A particle in a polyiamond of 40 triangles

·· ·· ·· ·· ·· ·· ▲A ·· ▲B ·· ·· ··
·· ·· ▼C ▲D ▼E ▲F ▼G ▲H ▼I ▲J ▼K ··
·· ·· ▲L ▼M ▲N ▼O ▲P ▼Q ▲R ▼S ▲T ▼U
▼V ▲W ▼X ▲Y ▼Z ▲a ▼b ▲c ▼d ▲e ▼f ▲g
·· ▼h ▲i ▼j ▲k ·· ·· ▼l ▲m ▼n ·· ··

These equilateral triangles of side 1 are joined along their common edges. Bound the lowest eigenvalue λ₁ of the continuum −∇² with hard walls. Is the uncorrected Crouzeix–Raviart level a lower bound?

Bounds are rounded outwards (lower ones down, upper ones up), and the tabulated levels μ are rounded down. Gaps and percentages come from the printed numbers.

The area is 10√3, so Faber–Krahn gives λ₁ ≥ 1.048. Along the three lattice directions, chord lengths ℓ are at most (5, 5, 4) in F, G and O; (6, 4, 4) in b, c and d; (5, 4, 4) in E, H, I, J, P, Q, R and S. Each chord costs at least π²/ℓ², |∇ψ|² is 2/3 of the three squared derivatives' sum, and no triangle, listed or not, has a smaller Σ1/ℓ² than the first, so λ₁ ≥ (2π²/3)(1/25 + 1/25 + 1/16) ≥ 0.9376.

Crouzeix–Raviart functions are linear on each triangle and match only at edge midpoints. Their lowest level μ obeys μu = 16u − 4s, where s sums u over the other edges of an edge's two triangles. By Collatz–Wielandt, the largest s/u for any positive u on the 48 inner edges bounds μ from below:

edge | u | s | s/u ≤
AG | 32 | 55 + 62 = 117 | 3.657
BI | 30 | 60 + 47 = 107 | 3.567
CD | 16 | 25 + 33 = 58 | 3.625
DE | 25 | 16 + 33 + 40 = 89 | 3.560
DM | 33 | 16 + 25 + 29 + 51 = 121 | 3.667
EF | 40 | 25 + 55 + 67 = 147 | 3.675
FG | 55 | 32 + 40 + 67 + 62 = 201 | 3.655
FO | 67 | 40 + 55 + 69 + 82 = 246 | 3.672
GH | 62 | 32 + 55 + 60 + 81 = 228 | 3.678
HI | 60 | 30 + 62 + 81 + 47 = 220 | 3.667
HQ | 81 | 62 + 60 + 89 + 87 = 298 | 3.680
IJ | 47 | 30 + 60 + 28 + 54 = 172 | 3.660
JK | 28 | 47 + 54 = 101 | 3.608
JS | 54 | 47 + 28 + 73 + 51 = 199 | 3.686
LM | 29 | 33 + 21 + 51 = 105 | 3.621
LX | 21 | 29 + 19 + 29 = 77 | 3.667
MN | 51 | 33 + 29 + 69 + 54 = 185 | 3.628
NO | 69 | 67 + 51 + 54 + 82 = 254 | 3.682
NZ | 54 | 51 + 69 + 40 + 39 = 199 | 3.686
OP | 82 | 67 + 69 + 89 + 77 = 302 | 3.683
PQ | 89 | 81 + 82 + 77 + 87 = 327 | 3.675
Pb | 77 | 82 + 89 + 49 + 62 = 282 | 3.663
QR | 87 | 81 + 89 + 73 + 77 = 320 | 3.679
RS | 73 | 54 + 87 + 77 + 51 = 269 | 3.685
Rd | 77 | 87 + 73 + 64 + 58 = 282 | 3.663
ST | 51 | 54 + 73 + 24 + 37 = 188 | 3.687
TU | 24 | 51 + 37 = 88 | 3.667
Tf | 37 | 51 + 24 + 40 + 21 = 136 | 3.676
VW | 8 | 19 + 9 = 28 | 3.500
WX | 19 | 21 + 8 + 9 + 29 = 67 | 3.527
Wh | 9 | 8 + 19 + 6 = 33 | 3.667
XY | 29 | 21 + 19 + 40 + 25 = 105 | 3.621
YZ | 40 | 54 + 29 + 25 + 39 = 147 | 3.675
Yj | 25 | 29 + 40 + 12 + 11 = 92 | 3.680
Za | 39 | 54 + 40 + 49 = 143 | 3.667
ab | 49 | 77 + 39 + 62 = 178 | 3.633
bc | 62 | 77 + 49 + 64 + 38 = 228 | 3.678
cd | 64 | 77 + 62 + 38 + 58 = 235 | 3.672
cl | 38 | 62 + 64 + 14 = 140 | 3.685
de | 58 | 77 + 64 + 40 + 30 = 211 | 3.638
ef | 40 | 37 + 58 + 30 + 21 = 146 | 3.650
en | 30 | 58 + 40 + 12 = 110 | 3.667
fg | 21 | 37 + 40 = 77 | 3.667
hi | 6 | 9 + 12 = 21 | 3.500
ij | 12 | 25 + 6 + 11 = 42 | 3.500
jk | 11 | 25 + 12 = 37 | 3.364
lm | 14 | 38 + 12 = 50 | 3.572
mn | 12 | 30 + 14 = 44 | 3.667

So μ ≥ 16 − 4×188/51 = 64/51, from ST. Liu's bound 1/λ₁ ≤ 1/μ + (0.1893h)² allows for what such functions miss on triangles of side h. With h = 1 it gives λ₁ ≥ 1.200. From above, take a continuous piecewise linear ψ with these values on the lattice with h = 1/2, where dots lie on the wall:

                             ·       ·
                           ·   ·   ·   ·
         ·   ·   ·   ·   ·   4   ·   3   ·   ·   ·
           ·   2   5   8  10  11  10   7   3   ·
             ·   7  11  15  17  17  14   9   ·   ·   ·
           ·   6  11  16  19  20  19  15   8   3   ·
 ·   ·   ·   4   8  12  15  18  19  17  12   6   ·
   ·   1   3   5   7   8  10  13  14  12   7   2   ·
     ·   1   3   3   ·   ·   ·   7   9   6   ·   ·   ·
       ·   1   1   1   ·       ·   4   3   ·
         ·   ·   ·   ·   ·       ·   ·   ·

With Σψ² = 6206 and Σψψ′ = 16668 over neighbouring pairs, λ₁ ≤ 32(18618 − 16668)/(18618 + 16668) ≤ 1.769. On finer meshes, the same two methods give:

h | edges | μ | lower | upper | gap/upper | time
1/2 | 216 | 1.5092 | 1.489 | 1.758 | 15% | 20 ms
1/4 | 912 | 1.57539 | 1.5698 | 1.6655 | 5.7% | 30 ms
1/8 | 3744 | 1.6005 | 1.5990 | 1.6348 | 2.2% | 90 ms
1/16 | 15168 | 1.6102 | 1.6098 | 1.6237 | 0.86% | 0.7 s (also bounding λ₂ to λ₅)

Given λ₂ ≥ 2.85 from the last mesh, Lehmann–Goerisch with 3945 quartic functions narrows this to 1.616674 ≤ λ₁ ≤ 1.616743.

At h = 1, μ ≈ 1.331. With λ₁ ≈ 1.6167, and from h = 1 to 1/16, μ/λ₁ − 1 is −18%, −6.6%, −2.6%, −1.0% and −0.40%. So μ isn't seen to exceed λ₁ on these meshes, though only Liu's term guarantees a bound. That term accounts for 16% of the slack at h = 1/2 and 5.8% at 1/16.